Ground-state bootstrap of a double well coupled to two harmonic modes

On the whole of ℝ³, with ħ = 1, H = ½(p_x² + p_y² + p_z²) + V and
  V = (x² − 2)² + 2(y − x/2)² + 2(z − x/2)².
Bound the ground energy E₀ on both sides.

Bounds, including derived ones, are rounded outwards (lower ones down, upper ones up). Widths, growth factors and percentages come from the printed numbers, and keep two significant digits.

Expanded, V = x⁴ − 3x² − 2xy − 2xz + 2y² + 2z² + 4. The ground state is invariant under (x, y, z) → (−x, −y, −z) and (y, z) → (z, y). The partial derivatives of V are
  V_x = 4x³ − 6x − 2y − 2z
  V_y = −2x + 4y
  V_z = −2x + 4z
Stationarity, ⟨[H, O]⟩ = 0, gives
  O = xp_x: ⟨p_x²⟩ = 4⟨x⁴⟩ − 6⟨x²⟩ − 2⟨xy⟩ − 2⟨xz⟩
  O = yp_y: ⟨p_y²⟩ = −2⟨xy⟩ + 4⟨y²⟩
  O = xp_y − yp_x: −4⟨x³y⟩ − 2⟨x²⟩ + 10⟨xy⟩ + 2⟨y²⟩ + 2⟨yz⟩ = 0
  O = xp_z − zp_x: −4⟨x³z⟩ − 2⟨x²⟩ + 10⟨xz⟩ + 2⟨yz⟩ + 2⟨z²⟩ = 0
So E₀ = ⟨ε⟩, with ε = 3x⁴ − 6x² − 4xy − 4xz + 4y² + 4z² + 4.

Every state has ⟨O†O⟩ ≥ 0, and the ground state also has ⟨O†[H, O]⟩ ≥ 0, as O cannot lower its energy. For O = ∂_x + W, with a polynomial W, these are ⟨P⟩ ≥ 0 and ⟨N⟩ ≥ 0, where
  P = xV_x + W² − W_x, N = ½V_xx − 2WV_x + 0.5|∇W|², and likewise in the other variables.

From below:
  O = ∂_x + 0.9x − 0.8y − 0.8z: P₁ = 4x⁴ − 5.19x² − 3.44xy − 3.44xz + 0.64y² + 1.28yz + 0.64z² − 0.9
  O = ∂_y − 0.8x + 1.8y − 0.2z: P₂ = 0.64x² − 4.88xy + 0.32xz + 7.24y² − 0.72yz + 0.04z² − 1.8
  O = ∂_z − 0.8x − 0.2y + 1.8z: P₃ = 0.64x² + 0.32xy − 4.88xz + 0.04y² − 0.72yz + 7.24z² − 1.8
  ε − 0.5P₁ − 0.5P₂ − 0.5P₃ = x⁴ − 4.045x² + 0.04y² + 0.08yz + 0.04z² + 6.25
This equals 2.1 + 0.04(y + z)² + vᵀGv, where the positive pivots of G's Gaussian elimination show that it is a sum of squares:
  v = (x², 1), G = [1, −2.0225; −2.0225, 4.15], pivots ≈ 1.0, 0.059
Hence E₀ ≥ 2.1.

From above:
  O = ∂_x + 2.4x − 0.8y − 0.8z − 0.4x³: P₄ = 0.16x⁶ + 2.08x⁴ + 0.64x³y + 0.64x³z + 0.96x² − 5.84xy − 5.84xz + 0.64y² + 1.28yz + 0.64z² − 2.4
  O = ∂_x + 1.4x − 0.2y − 0.2z + 0.1x³: N₅ = −0.8x⁶ − 9.955x⁴ + 2x³y + 2x³z + 23.22x² + 3.2xy + 3.2xz − 0.8y² − 1.6yz − 0.8z² − 1.98
  O = ∂_y + 0.6x + 2y − 0.7x³: P₆ = 0.49x⁶ − 0.84x⁴ − 2.8x³y + 0.36x² + 0.4xy + 8y² − 2
  O = ∂_y − 0.2x + 2y: N₇ = −0.8x² + 9.6xy − 16y² + 4.02
  O = ∂_z + 0.6x + 2z − 0.7x³: P₈ = 0.49x⁶ − 0.84x⁴ − 2.8x³z + 0.36x² + 0.4xz + 8z² − 2
  O = ∂_z − 0.2x + 2z: N₉ = −0.8x² + 9.6xz − 16z² + 4.02
  −ε − 0.0474P₄ − 0.269N₅ − 0.167P₆ − 0.334N₇ − 0.167P₈ − 0.334N₉ = 0.043956x⁶ − 0.140137x⁴ − 0.100736x³y − 0.100736x³z + 0.122476x² + 0.142816xy + 0.142816xz + 0.192864y² + 0.369728yz + 0.192864z² − 5.37098
This equals −5.37098 + vᵀGv:
  v = (x³, z, y, x), G = [0.043956, −0.050368, −0.050368, −0.0700685; −0.050368, 0.192864, 0.184864, 0.071408; −0.050368, 0.184864, 0.192864, 0.071408; −0.0700685, 0.071408, 0.071408, 0.122476], pivots ≈ 0.044, 0.14, 0.016, 0.010
Hence E₀ ≤ 5.37098.

Give weight 1 to x and weight 2 to y, z and each momentum. Both conditions, for all O up to a total weight, and stationarity, for products of two such O, form a semidefinite program in the moments. Its least and greatest ⟨H⟩ bound E₀, and its duals are checked exactly. The width between the bounds is relative to the zero-point energy, E₀ − min V ≈ 3.92.

constraints | free moments | lower | upper | width | seconds
⟨V⟩ with position moments only | 5 | 0 | none | — | 0.02
weight 2, without ⟨O†[H, O]⟩ ≥ 0 | 5 | 2.26 | none | — | 0.02
weight 2 (8 operators) | 5 | 2.26 | 5.05 | 0.71 | 0.05
weight 3 (14 operators) | 11 | 3.68 | 5.05 | 0.35 | 0.1
weight 4 (35 operators) | 22 | 3.9102 | 3.972 | 0.016 | 0.3
weight 5 (56 operators) | 44 | 3.91867 | 3.940 | 0.0054 | 0.9
weight 6 (112 operators) | 68 | 3.9193789 | 3.919401 | 5.6×10⁻⁶ | 4
weight 7 (168 operators) | 128 | 3.91937996 | 3.91938009 | 3.3×10⁻⁸ | 19

Trial states give E₀ ≤ 3.999 (Hartree product) and E₀ ≤ 3.9193811 (34 oscillator states a variable). The bootstrap's upper bound passes the first at weight 4.

With constraints left out at weight 6, each bound's distance from the opposite end of the best interval, [3.91937996, 3.91938009], grows by the factor in brackets:

restriction | lower | upper
momenta appear in no product | 3.66 (×2.2×10⁵) | 4.86 (×45000)
no O above weight 2 mixes variables | 3.907 (×10000) | 3.968 (×2300)
no O above weight 2 mixes three variables | 3.9193774 (×2.3) | 3.91949 (×5.2)
no O of weight 6 acts on x | 3.919319 (×51) | 3.940 (×980)
no O of weight 6 acts on y or z | 3.91915 (×190) | 3.937 (×840)

The same constraints bound other means. The further columns are uncertified.

mean of | certified at weight 6 | a loose optimum at weight 2, without ⟨O†[H, O]⟩ ≥ 0 | Hartree product state
x² | [1.66838, 1.66843] | 2.01 | 1.73
y² | [0.63233, 0.63236] | 0.69 | 0.65
xy | [0.77972, 0.77976] | 0.91 | 0.80
yz | [0.38233, 0.38236] | 0.44 | 0.40
x⁴ | [3.70293, 3.70305] | 4.04 | 3.86
p_x² | [1.68252, 1.68264] | 0.47 | 1.86

The variance of x is at least 1.668, so the dipole sum rule makes its polarizability at least 4 × 1.668² ≥ 11.128. A Gaussian with variances 0.13, 0.25 and 0.25, centred at (1.3, 0.63, 0.63), gives E₀ ≤ 4.039, above the best upper bound by 3.1% of the zero-point energy. The harmonic approximation min V + ½Σω, with min V ≈ 0 and ω ≈ 1.86, 2, 4.31, gives 4.085, which is provably too high.